The order of the low levels of LiHe₂H⁶⁺ (75° rhombus, R = 1.25 bohr)

Two electrons move in the continuum around fixed nuclei: He(1), Li, He(2) and H go round a rhombus of side R, whose angle at He(1) is 75°, where R = 1.25. In atomic units Ĥ = h₁ + h₂ + 1/r₁₂, with h = −∇²/2 − 2/r_He(1) − 3/r_Li − 2/r_He(2) − 1/r_H. Energies omit the nuclear repulsion, 2·2/1.25 + 2·6/1.25 + 3/1.522 + 4/1.983 ≈ 16.788. The point group is C2v, with He(1) at (0, 0.99, −0.19), Li at (0, 0, 0.57), He(2) at (0, −0.99, −0.19) and H at (0, 0, −0.95). Levels are numbered 1¹A₁, 2¹A₁, … in each sector. How much of their order can be proved?

Bounds are rounded outwards (lower ones down, upper ones up). Gaps come from the printed numbers.

The states of h below −1.58 are counted by the eigenvalues above 1 of its Birman–Schwinger kernel. Expanding that in 2024 Sturmians, with a bound on the rest, shows that eigenvalue number 29 is at most 0.964, so there are only 28: 12×a₁ + 7×b₂ + 6×b₁ + 3×a₂. Gaussian orbitals |i⟩ approximate those, and 2×b₁ + 3×b₂ + 5×a₁ + a₂ more allow for correlation. Bounds on their residuals prove h ≥ Σ eᵢ|i⟩⟨i| − 1.58(1 − P), where P projects on all 39. These are the main ones used below, with their radius about the centre of charge, their mean inverse distance from each kind of centre (which shows where they sit) and their e:

orbital | √⟨r²⟩ | ⟨1/r_He(1)⟩ | ⟨1/r_Li⟩ | ⟨1/r_H⟩ | e
1a₁ | 0.758 | 0.88 | 2.81 | 0.72 | −8.503
2a₁ | 1.07 | 1.18 | 1.26 | 1.07 | −6.020
1b₂ | 1.14 | 1.41 | 0.88 | 0.79 | −5.995
1b₁ | 1.25 | 0.74 | 0.97 | 0.71 | −4.375
3a₁ | 1.3 | 1.00 | 0.78 | 1.18 | −4.266
4a₁ | 1.7 | 0.63 | 0.86 | 0.75 | −3.583
2b₂ | 1.5 | 0.77 | 0.88 | 0.65 | −3.466

Without repulsion a configuration has its bare energy, the sum of its e. A state with an electron outside P is only known to lie above −8.503 − 1.58 = −10.083, a ceiling on every bound from these orbitals. Bazley's projection restores part of the repulsion: by Cauchy–Schwarz, 1/r₁₂ is at least the operator that is (Q r₁₂ Q)⁻¹ on a set Q of configurations and 0 elsewhere, so that replacement lowers every level. Here Q holds all 1521 products, and the true Ĥ in the same space gives upper bounds (57 s). Each gap is relative to the level's distance below the one-electron ion at −8.499.

level | leading configuration (uncertified) | its bare energy | lower | upper | gap
1¹A₁ | (1a₁)² 95% | −8.503 − 8.503 = −17.006 | −15.530 | −15.418 | 1.6%
1³A₁ | 1a₁ 2a₁ over 99% | −8.503 − 6.020 = −14.523 | −13.733 | −13.713 | 0.38%
1³B₂ | 1a₁ 1b₂ over 99% | −8.503 − 5.995 = −14.498 | −13.720 | −13.700 | 0.38%
1¹B₂ | 1a₁ 1b₂ 98% | −8.503 − 5.995 = −14.498 | −13.577 | −13.538 | 0.77%
2¹A₁ | 1a₁ 2a₁ 93% | −8.503 − 6.020 = −14.523 | −13.425 | −13.321 | 2.2%
1³B₁ | 1a₁ 1b₁ 98% | −8.503 − 4.375 = −12.878 | −12.086 | −12.066 | 0.56%
2³A₁ | 1a₁ 3a₁ 98% | −8.503 − 4.266 = −12.769 | −12.067 | −12.045 | 0.62%
3¹A₁ | 1a₁ 3a₁ 94% | −8.503 − 4.266 = −12.769 | −12.035 | −12.003 | 0.91%
1¹B₁ | 1a₁ 1b₁ 96% | −8.503 − 4.375 = −12.878 | −11.981 | −11.938 | 1.3%
3³A₁ | 1a₁ 4a₁ 96% | −8.503 − 3.583 = −12.086 | −11.407 | −11.389 | 0.62%
2³B₂ | 2a₁ 1b₂ 96% | −6.020 − 5.995 = −12.015 | −11.380 | −11.361 | 0.66%
4¹A₁ | (2a₁)² 36% | −6.020 − 6.020 = −12.040 | −11.364 | −11.331 | 1.2%
5¹A₁ | 1a₁ 4a₁ 61% | −8.503 − 3.583 = −12.086 | −11.307 | −11.270 | 1.3%
3³B₂ | 1a₁ 2b₂ 95% | −8.503 − 3.466 = −11.969 | −11.254 | −11.226 | 1.0%
2¹B₂ | 1a₁ 2b₂ 85% | −8.503 − 3.466 = −11.969 | −11.224 | −11.177 | 1.8%

The same calculation puts every other level at −10.984 or above, so exactly 8·1 + 7·3 = 29 states lie lower, counting each level's spin and spatial degeneracy. The proved order is 1¹A₁ < {1³A₁, 1³B₂} < 1¹B₂ < 2¹A₁ < {1³B₁, 2³A₁} < 3¹A₁ < 1¹B₁ < 3³A₁ < {2³B₂, 4¹A₁} < 5¹A₁ < 3³B₂ < 2¹B₂, with overlapping enclosures in braces. Repulsion puts 3¹A₁ below 1¹B₁, although 1a₁ 3a₁ starts 0.109 above 1a₁ 1b₁.

Separate Temple–Lehmann bounds with correlated Gaussians narrow 1¹A₁ to [−15.4265173, −15.4264591], 1³A₁ to [−13.714979, −13.714814] and 1³B₂ to [−13.7010579, −13.7009920]. That sharpens the order to 1¹A₁ < 1³A₁ < 1³B₂ < 1¹B₂ < 2¹A₁ < {1³B₁, 2³A₁} < 3¹A₁ < 1¹B₁ < 3³A₁ < {2³B₂, 4¹A₁} < 5¹A₁ < 3³B₂ < 2¹B₂.

Where one configuration makes up at least half of both a triplet and a singlet of the same symmetry, the best of these enclosures test Hund's rule. The means are those of the pure configuration in each spin:

configuration | levels | ⟨r₁₂⟩ | ⟨1/r₁₂⟩ | singlet − triplet | lower level
1a₁ 2a₁ | 1³A₁, 2¹A₁ | 1.38, 1.19 | 0.819, 1.21 | [0.289814, 0.393979] | triplet
1a₁ 1b₂ | 1³B₂, 1¹B₂ | 1.40, 1.22 | 0.806, 1.01 | [0.1239920, 0.1630579] | triplet
1a₁ 1b₁ | 1³B₁, 1¹B₁ | 1.39, 1.25 | 0.841, 1.02 | [0.085, 0.148] | triplet
1a₁ 3a₁ | 2³A₁, 3¹A₁ | 1.54, 1.50 | 0.737, 0.825 | [0.010, 0.064] | triplet
1a₁ 4a₁ | 3³A₁, 5¹A₁ | 1.66, 1.60 | 0.726, 0.862 | [0.082, 0.137] | triplet
1a₁ 2b₂ | 3³B₂, 2¹B₂ | 1.55, 1.50 | 0.771, 0.891 | [0.002, 0.077] | triplet